Cutting a C₂₂H₁₆ dianion with four hexagons into fragments: lower bounds in the Hubbard model

The neutral parent is C₂₂H₁₆, with the SMILES C=CC(=C)c1cccc2c1ccc1cc3ccccc3cc12. Its 22 carbons, numbered in that order, have one π orbital each, and the 25 bonds are 1–2–3–4, 5–6–…–22, 3–5, 5–10, 9–22, 13–22 and 15–20. The Hamiltonian is H = −t Σ hᵢⱼ + U Σ nᵢ↑nᵢ↓, where hᵢⱼ = Σσ (c†ᵢσ cⱼσ + h.c.) hops along a bond. Here t = 1 and U = 4, so energies are in units of t.

We bound E₀, the lowest energy of this finite lattice model with 24 π electrons, using interacting pieces of at most six atoms.

Bounds are rounded outwards (lower ones down, upper ones up). Gaps and percentages come from the printed numbers.

From above, the best determinant found, which breaks spin symmetry with |n↑ − n↓| up to 0.88, gives −5.136 and a matrix-product state of bond dimension 300 gives E₀ ≤ −8.350, with a hopping energy of −24.2. For a lower bound, put xᵢ = nᵢ − 1 and qᵢ = xᵢ²/2. Since Σxᵢ = 2, the on-site terms equal 4Σqᵢ + 4, and any multiple μ(Σxᵢ − 2) can be subtracted. If H is cut into pieces, E₀ is at least the sum of their lowest eigenvalues, each taken over all electron numbers N and spins S (Anderson's bound).

Start with the bonds. Each term is shared equally among those of the 25 pieces that contain it. Here μ = 2.4, which leaves a constant of 8.8. Like pieces share a row.

piece | how many | N, S | energy ≥
−h₁₂ + 4q₁ + 2q₂ − 2.4x₁ − 1.2x₂ | 1 | 3, 1/2 | −1.305
−h₂₃ + 2q₂ + (4/3)q₃ − 1.2x₂ − 0.8x₃ | 11 | 2, 0 | −1.350
−h₃₄ + (4/3)q₃ + 4q₄ − 0.8x₃ − 2.4x₄ | 1 | 3, 1/2 | −1.276
−h₃₅ + (4/3)(q₃ + q₅) − 0.8(x₃ + x₅) | 6 | 2, 0 | −1.442
−h₆₇ + 2(q₆ + q₇) − 1.2(x₆ + x₇) | 6 | 2, 0 | −1.237

So E₀ ≥ 8.8 − 1.305 − 11×1.350 − 1.276 − 6×1.442 − 6×1.237 = −24.705. The pieces' ground states disagree: ⟨q₂⟩ is 0.158 in {2, 3} but 0.225 in {1, 2} (the trial state has 0.107). Moving a little of a term to the piece where it contributes the higher energy raises the sum.

The next table tunes the shares, then adds a free-electron piece that spans the whole graph (its minimum is −Σ|one-electron levels|), and then lets overlapping pieces trade terms Sᵢ·Sⱼ, xᵢxⱼ and longer hops that cancel in the sum. Each entry has its own tuned μ. A piece that lies inside a larger one is dropped. A linking piece is a bond that those rings miss, with its neighbours if that makes at most six.

pieces | how many | atoms in each | equal | tuned | free piece | trades | gap/hopping energy | seconds
bonds | 25 | 2 | −24.67 | −24.33 | −17.02 | −17.02 | 36% | 6.3
stars (an atom and its neighbours) | 20 | 3–4 | −13.34 | −11.84 | −11.84 | −11.60 | 13% | 9.8
connected triples | 36 | 3 | −15.72 | −14.57 | −13.71 | −13.04 | 19% | 21
hexagons with linking pieces | 6 | 5–6 | −11.67 | −11.07 | −10.95 | −10.65 | 9.5% | 27
connected sets of four | 60 | 4 | −15.19 | −11.37 | −11.37 | −11.00 | 11% | 140
bonds with all their neighbours | 23 | 4–6 | −12.95 | −10.79 | −10.79 | −10.29 | 8.0% | 130

For the bonds with all their neighbours, the three steps remove 47%, 0% and 11% of the equal shares' gap.

Here is a whole certificate on the hexagons with linking pieces, with the shares from the column “free piece” rounded. Here μ = 1.3, which leaves a constant of 6.6. A piece's slack is its mean in the trial state less its bound.

piece | copies | N, S | energy ≥ | slack
−h₁₂ − 0.8h₂₃ − 0.6h₃₄ − 0.3h₃₅ + 4q₁ + 3.8q₂ + 2.4(q₃ + q₄) + 0.4q₅ − 1.3(x₁ + x₂) − 0.7(x₃ + x₄) | 1 | 5, 1/2 | −1.730 | 0.086
−0.2h₂₃ − 0.4(h₃₄ + h₅₆) − 0.7h₃₅ − 0.5h₅,₁₀ + 0.2q₂ + 1.6(q₃ + q₄) + 2.3q₅ + 0.5q₆ + 0.6q₁₀ − 0.6(x₃ + x₄ + x₅) − 0.1(x₆ + x₁₀) | 1 | 7, 1/2 | −1.512 | 0.284
−0.6h₅₆ − 0.5h₅,₁₀ − (h₆₇ + h₇₈) − 0.8h₈₉ − 0.4h₉,₁₀ + 1.3(q₅ + q₁₀) + 3.5q₆ + 4(q₇ + q₈) + 2q₉ − 0.7x₅ − 1.2x₆ − 1.3(x₇ + x₈) − 0.6x₉ − 0.4x₁₀ | 1 | 7, 1/2 | −2.865 | 0.308
−0.4(h₉,₁₀ + h₁₃,₂₂) − 0.6h₉,₂₂ − (h₁₀,₁₁ + h₁₁,₁₂) − 0.9h₁₂,₁₃ + 2q₉ + 2.1(q₁₀ + q₁₃) + 4(q₁₁ + q₁₂) + 1.9q₂₂ − 0.7(x₉ + x₂₂) − 0.8x₁₀ − 1.3(x₁₁ + x₁₂) − 0.9x₁₃ | 1 | 7, 1/2 | −2.986 | 0.598
−0.9(h₁₃,₁₄ + h₁₄,₁₅ + h₂₀,₂₁) − 0.4(h₁₃,₂₂ + h₁₅,₂₀) − 0.8h₂₁,₂₂ + 1.9q₁₃ + 4(q₁₄ + q₂₁) + 1.8(q₁₅ + q₂₀) + 2.1q₂₂ − 0.4x₁₃ − 1.3x₁₄ − 0.5(x₁₅ + x₂₀ + x₂₂) − 1.2x₂₁ | 1 | 6, 0 | −2.983 | 0.720
−0.9(h₁₅,₁₆ + h₁₉,₂₀) − 0.5h₁₅,₂₀ − (h₁₆,₁₇ + h₁₇,₁₈ + h₁₈,₁₉) + 2.2(q₁₅ + q₂₀) + 4(q₁₆ + q₁₇ + q₁₈ + q₁₉) − 0.8(x₁₅ + x₂₀) − 1.3(x₁₆ + x₁₇ + x₁₈ + x₁₉) | 1 | 7, 1/2 | −3.472 | 0.348
−0.2(h₈₉ + h₉,₁₀ + h₁₃,₂₂ + h₂₁,₂₂) − 0.4h₉,₂₂ − 0.1(h₁₂,₁₃ + h₁₃,₁₄ + h₁₄,₁₅ + h₁₅,₁₆ + h₁₅,₂₀ + h₁₉,₂₀ + h₂₀,₂₁) − 0.1(x₂₁ + x₂₂) | 1 | free | −2.190 | 0.444

So E₀ ≥ 6.6 − 1.730 − 1.512 − 2.865 − 2.986 − 2.983 − 3.472 − 2.190 = −11.138. The slacks add up to 2.788, which is this certificate's gap, and 26% of that lies in the piece on {13, 14, 15, 20, 21, 22}. The best entry in the table of all the cuts gives −10.29 ≤ E₀ ≤ −8.350.